An off-centre donor in a parabolic well and a perpendicular magnetic field

The confinement has ω_z = 0.5, and B = 3 lies along z. In effective atomic units and without spin, H = ½(p + A)² + 0.125(z − 1)² − 1/r, with A = (−1.5y, 1.5x, 0). Enclose E, the lowest level with L_z = m = 0, in the 3D continuum.

Bounds, including intermediate ones, are rounded outwards (lower ones down, upper ones up). Gaps and percentages come from the printed numbers.

In this sector H = H₀ − 1/r with H₀ = ½p² + 1.125ρ² + 0.125z² − 0.25z + 0.125, where ρ² = x² + y². Its transverse frequency is 1.5. Its spectrum in the sector starts at E₀ = 1.5 + 0.5·0.5 = 1.75.

Dropping the harmonic terms leaves the Coulomb level n = 1, so E ≥ −1/2. By the diamagnetic inequality, 0.27(p + A)² − 1/r ≥ −0.5/0.54. The rest of H is at least 0.859, so E ≥ −0.067. Giving 0.3p² to the attraction puts its level n = 1 at −0.5/0.6. Then H₀ − 0.3p² starts at 1.75·√0.4 ≥ 1.106. Together, E ≥ 0.272. From above, the trial function e^(−λr) with nℓ = 1s has ⟨H⟩ = 0.5λ² − λ + 0.125 + 2.375/λ², and λ = 1.8 gives E ≤ 0.679.

To prove E ≥ ε, show that H − ε has no negative eigenvalue. For a share t of the kinetic energy, write H − ε = [t(p² + λ²)/2 − 1/r] + W. The bracket is diagonal in the Sturmians, which are Coulomb functions with the common exponent λ and ⟨1/r⟩ = 1. Its entries are tλn − 1, with n = radial nodes + ℓ + 1, so only the first few are negative. If W ≥ 0, then W ≥ WP(PWP)⁻¹PW for any projector P (Aronszajn), and with P on a few Sturmians that leaves a finite matrix. For one function φ, with w = ⟨s, Wφ⟩ on each Sturmian s, the determinant changes sign, so that one negative eigenvalue is lifted, if ⟨φ, Wφ⟩ + Σw²/(tλn − 1) < 0. Sturmians left out of a table have w = 0.

Take t = 0.384, λ = 2.2 and ε = 0.439. Then H₀ − 0.192p² starts at 1.75·√0.616 ≥ 1.3734. That is at least ε + tλ²/2 = 1.36828, so W ≥ 0. For the single Sturmian φ with nℓ = 1s,
  Wφ = [1.3552/r − 2.734 + 1.125ρ² + 0.125z² − 0.25z]φ.
The table has each operator's element between s and φ at λ = 1. By scaling, w is their sum with the weights −2.734/2.2 ≈ −1.2427, 1.125/2.2³ ≈ 0.10565, 0.125/2.2³ ≈ 0.011739 and −0.25/2.2² ≈ −0.051653, plus 1.3552 for s = φ.
s (nℓ) | overlap | ρ² | z² | z | w | tλn − 1 | w²/(tλn − 1)
1s | 1 | 2 | 1 | 0 | 0.3355 | −0.1552 | −0.7253
2s | −√2/2 | −3√2 | −3√2/2 | 0 | 0.4056 | 0.6896 | 0.2386
2p | 0 | 0 | 0 | √2 | −0.07305 | 0.6896 | 0.007738
3s | 0 | 2√3 | √3 | 0 | 0.3863 | 1.5344 | 0.09725
3p | 0 | 0 | 0 | −√2/2 | 0.03652 | 1.5344 | 8.7e-4
3d | 0 | −√6 | √6 | 0 | −0.2300 | 1.5344 | 0.03448
4s | 0 | −1 | −1/2 | 0 | −0.1115 | 2.3792 | 0.005225
4d | 0 | 1 | −1 | 0 | 0.09391 | 2.3792 | 0.003707
The last column and ⟨φ, Wφ⟩ = 0.3355 add up to −0.0019 < 0. That lifts the bracket's only negative entry, so E ≥ 0.439.

A mixture φ = Σ c·s does better, at t = 0.31, λ = 2.5 and ε = 0.47. Then H₀ − 0.155p² starts at 1.75·√0.69 ≥ 1.4536. That covers ε + tλ²/2 = 1.43875. With ⟨X⟩ for ⟨s, Xφ⟩ at λ = 2.5,
  w = ⟨s, Wφ⟩ = 1.725·n·c − 3.47⟨1⟩ + 1.125⟨ρ²⟩ + 0.125⟨z²⟩ − 0.25⟨z⟩.
s (nℓ) | c | ⟨1⟩ | ⟨ρ²⟩ | ⟨z²⟩ | ⟨z⟩ | w | tλn − 1 | w²/(tλn − 1)
1s | 20 | 9.414 | 3.539 | 2.005 | 0 | 6.065 | −0.225 | −163.5
2s | −5 | −9.167 | −8.102 | −4.882 | 0 | 4.834 | 0.55 | 42.49
2p | 0 | 0 | 0 | 0 | 7.088 | −1.772 | 0.55 | 5.709
3s | −1 | 1.2495 | 6.8556 | 4.7855 | 0 | −1.200 | 1.325 | 1.087
3p | 0 | 0 | 0 | 0 | −5.118 | 1.280 | 1.325 | 1.237
3d | 1 | 1.200 | −3.722 | 6.410 | 0 | −2.375 | 1.325 | 4.257
4s | 0 | 0.6928 | −1.133 | −1.742 | 0 | −3.896 | 2.1 | 7.228
4p | 0 | 0 | 0 | 0 | 0.5514 | −0.1379 | 2.1 | 0.0091
4d | 0 | −0.4899 | 0.7648 | −4.057 | 0 | 2.053 | 2.1 | 2.007
4f | 0 | 0 | 0 | 0 | 1.052 | −0.2630 | 2.1 | 0.033
5s | 0 | 0 | −1.322 | −0.1350 | 0 | −1.504 | 2.875 | 0.79
5p | 0 | 0 | 0 | 0 | 0.31424 | −0.07856 | 2.875 | 0.0021
5d | 0 | 0 | 1.236 | 0.5241 | 0 | 1.456 | 2.875 | 0.74
5f | 0 | 0 | 0 | 0 | −0.3718 | 0.09295 | 2.875 | 0.0030
5g | 0 | 0 | −1.124 | 1.124 | 0 | −1.124 | 2.875 | 0.44
6s | 0 | 0 | 0.5165 | 0.1623 | 0 | 0.6014 | 3.65 | 0.099
6d | 0 | 0 | −0.5097 | 0.1505 | 0 | −0.5546 | 3.65 | 0.084
6g | 0 | 0 | 0.3555 | −0.3555 | 0 | 0.3555 | 3.65 | 0.035
Here Σ cw = 95.96 and the last column sums to −97.25. Their total is negative, so E ≥ 0.47.

Now P takes all Sturmians with n ≤ N. The upper bound is Rayleigh–Ritz's in the same shells, with its own λ, and both are checked in interval arithmetic.
N | functions | λ | t | lower | upper | gap/binding | seconds, given λ
1 | 1 | 2.1 | 0.41 | 0.440 | 0.68 | 0.19 | 0.03
2 | 3 | 2.9 | 0.25 | 0.464 | 0.573 | 0.087 | 0.02
3 | 6 | 2.3 | 0.35 | 0.484 | 0.513 | 0.023 | 0.03
5 | 15 | 2.3 | 0.348 | 0.4919 | 0.4967 | 0.0038 | 0.03
7 | 28 | 3 | 0.231 | 0.49455 | 0.49495 | 3.2e-4 | 0.04
10 | 55 | 4 | 0.1409 | 0.4947656 | 0.4947757 | 8.0e-6 | 0.04
14 | 105 | 4 | 0.1409 | 0.49477031 | 0.49477045 | 1.1e-7 | 0.1
The binding energy obeys 1.25522955 ≤ E₀ − E ≤ 1.25522969, and relative gaps use its lower end. The earlier lower bounds fall short of the best upper one by 79% (free atom), 45% (diamagnetic inequality), 18% (shared kinetic energy), 4.4% (one-function projection) and 2.0% (mixture).

Perturbation theory from −1/2 adds 2.5 at first order, and −15523/768 (ℓ = 0), −9/64 (ℓ = 1) and −10/3 (ℓ = 2) at second order. Its total, −21.7, is below the best lower bound by 1770% of the binding energy.

Keeping only the lowest angular momenta, at N = 7 and the same λ, with t searched afresh:
max ℓ | its weight in ψ at N = 14 (uncertified) | lower | upper
0 | 0.9587 | 0.478 | 0.560
1 | 0.0173 | 0.481 | 0.547
2 | 0.0217 | 0.49382 | 0.5016
3 | 0.0013 | 0.49389 | 0.4987
4 | 8.5e-4 | 0.49454 | 0.49555

The best Ritz function's moments (uncertified), with the first trial's in brackets, are ⟨1/r⟩ ≈ 1.59 (1.80), ⟨ρ²⟩ ≈ 0.495 (0.617), ⟨z²⟩ ≈ 0.468 (0.309) and ⟨z⟩ ≈ 0.179 (0).

Varying a factor on the confining frequencies:
factor | E₀ | binding at least | at most
0.3 | 1.575 | 1.2228 | 1.2229
0.7 | 1.675 | 1.2555 | 1.2556
1 | 1.75 | 1.2552 | 1.2553
1.4 | 1.85 | 1.2340 | 1.2341
So the binding energy isn't monotonic in it.

The sector's lowest level of H + gz is concave in g, and its slope is the mean ⟨z⟩. So the chords between lower bounds at ±g and E ≤ 0.49477045 enclose that mean.
g | lower at g | lower at −g | mean ≥ | ≤
0.07 | 0.50541539 | 0.48018413 | 0.152 | 0.209
0.007 | 0.49600575 | 0.49349549 | 0.1764 | 0.1822
0.0008 | 0.49491343 | 0.49462655 | 0.1787 | 0.1799